One qubit and two modes with rotating-wave and anisotropic coupling

With Pauli matrices X, Y, Z and untruncated oscillators a and b, in units of a's quantum,
H = 0.5Z + a†a + 1.5b†b + [(X − iY)a† + h.c.] + [(0.5X − 0.25iY)b† + h.c.].
Bound the ground energy E from below, by sums of squares and by constraints on the ground state's moments.

Bounds are rounded outwards (lower ones down, upper ones up). Gaps and percentages come from the printed numbers, unless stated otherwise.

H is real and commutes with Z(−1)^(a†a + b†b). A Ritz state with up to 8 quanta gives E ≤ −1.62472415, which is S ≈ 1.12 below the uncoupled level at −0.500. Dropping the squares A†A with A = X − iY + a and 1.5A†A with A = (1/3)X − (1/6)iY + b leaves −53/24 − (5/3)Z, so E ≥ −3.8750, a gap of 2.0 S.

Any other squares A†A may be dropped too, if what remains acts on the qubit alone. Letting A combine a, a†, b, b† and qubit operators of the same symmetry gives −2.5060, closing 61% of that gap. Further terms in A, the best pair first:
Za and Za†: −1.6679, 98% closed (in their place, the pair with Zb would reach about −2.3686).
Zb and Zb†: −1.6453, 99% closed.

Pruned and rounded, such a certificate is H = R + Σ Qᵢⱼvᵢ†vⱼ, with Q positive semidefinite and given by its lower triangle:
v = (X, iY, a, a†, b, Za, Za†),
Q = [0.7; −0.01, 0.58; 0.23, −0.23, 0.25; 0.27, 0.27, 0, 0.25; 0.5, −0.25, 0, 0, 1.5; −0.23, 0.23, −0.24, 0, 0, 0.25; 0.27, 0.27, 0, 0.24, 0, 0, 0.25].
Expanding reproduces H's terms with oscillators, here up to adjoints:
Xa: 0.23 + 0.27 + 0.23 + 0.27 = 1
iYa: 0.23 + 0.27 + 0.23 + 0.27 = 1
Xb: 0.5
iYb: 0.25
a†a: 0.25 + 0.25 + 0.25 + 0.25 = 1
b†b: 1.5
Za†a: −2·0.24 + 2·0.24 = 0
What remains is R = −1.78, so E ≥ −1.78. This short version closes 93% of the first gap.

Allowing every A that is linear in the oscillators is the same as minimizing ⟨H⟩ over moments of degree 2 with all ⟨A†A⟩ ≥ 0, and gives −1.6453. An eigenstate also has ⟨[H, O]⟩ = 0, which that optimum violates. Of the most violated cases, these four gain most, with shares from unrounded bounds:
[H, Xa] = −1 − Z − Xa + iYa + 2(Za² − Za†a) + 0.5(Zab − Zb†a) has the mean 0.37. Imposed alone, it closes 51% of what is left.
[H, iYa] = −1 − Z + Xa − iYa − 2(Za² + Za†a) − Zab − Zb†a has the mean −0.36. Imposed alone, it closes 33% of what is left.
[H, Xb] = −0.5 − 0.25Z − 1.5Xb + iYb + 2(Zab − Za†b) + 0.5(Zb² − Zb†b) has the mean 0.16. Imposed alone, it closes 25% of what is left.
[H, iYb] = −0.25 − 0.5Z + Xb − 1.5iYb − 2(Zab + Za†b) − Zb² − Zb†b has the mean −0.17. Imposed alone, it closes 17% of what is left.
A ground state has ⟨O†[H, O]⟩ ≥ 0 as well, since O cannot lower its energy. The cases that limit the fourth moments are
O = a²: ⟨2Xa†²a − 2iYa†²a + 2a†²a²⟩ ≤ 0.
O = ab: ⟨0.5Xa†b†a − 0.25iYa†b†a + Xa†b†b − iYa†b†b + 2.5a†b†ab⟩ ≤ 0.
O = b²: ⟨Xb†²b − 0.5iYb†²b + 3b†²b²⟩ ≤ 0.

In the table O runs over the products whose commutator fits the degree, and ⟨Oᵢ†[H, Oⱼ]⟩ is a positive matrix.
constraints | moments | lower bound | gap/S | time
degree 2: squares | 17 | −1.6453 | 0.018 | 10 ms
and [H, O] | 17 | −1.6301 | 0.0048 | 10 ms
and O†[H, O] | 17 | −1.6301 | 0.0048 | 30 ms
degree 4: squares alone | 75 | −1.6453 | 0.018 | 50 ms
and O†[H, O] for O = a², ab, b² | 75 | −1.6260 | 0.0011 | 40 ms
and [H, O] | 75 | −1.62486 | 1.2e-4 | 40 ms
and O†[H, O] | 75 | −1.62472428 | 1.2e-7 | 0.1 s
Squares of degree 4 alone gain nothing, as their quartic terms cannot cancel. The solver's residuals are bounded with the ground state's ‖aᵏψ‖ ≤ 2ᵏ and ‖bᵏψ‖ ≤ 0.5ᵏ, which follow from taking those powers for O. Maximizing ⟨H⟩ under the last row's constraints gives E ≤ −1.62454 with no trial state.

With ⟨H⟩ held below the Ritz bound, the sixth row encloses these moments of the equal mixture of ground states:
moment | first row's optimum (uncertified) | proved
⟨Z⟩ | 0.006 | [0.0061, 0.0065]
⟨Xa⟩ | −0.716 | [−0.529, −0.524]
⟨iYa⟩ | −0.325 | [−0.439, −0.435]
⟨Xb⟩ | −0.269 | [−0.2056, −0.2048]
⟨iYb⟩ | −0.064 | [−0.0928, −0.0922]
⟨a²⟩ | 0.391 | [0.087, 0.092]
⟨a†a⟩ | 0.619 | [0.46, 0.48]
⟨b†b⟩ | 0.077 | [0.0523, 0.0530]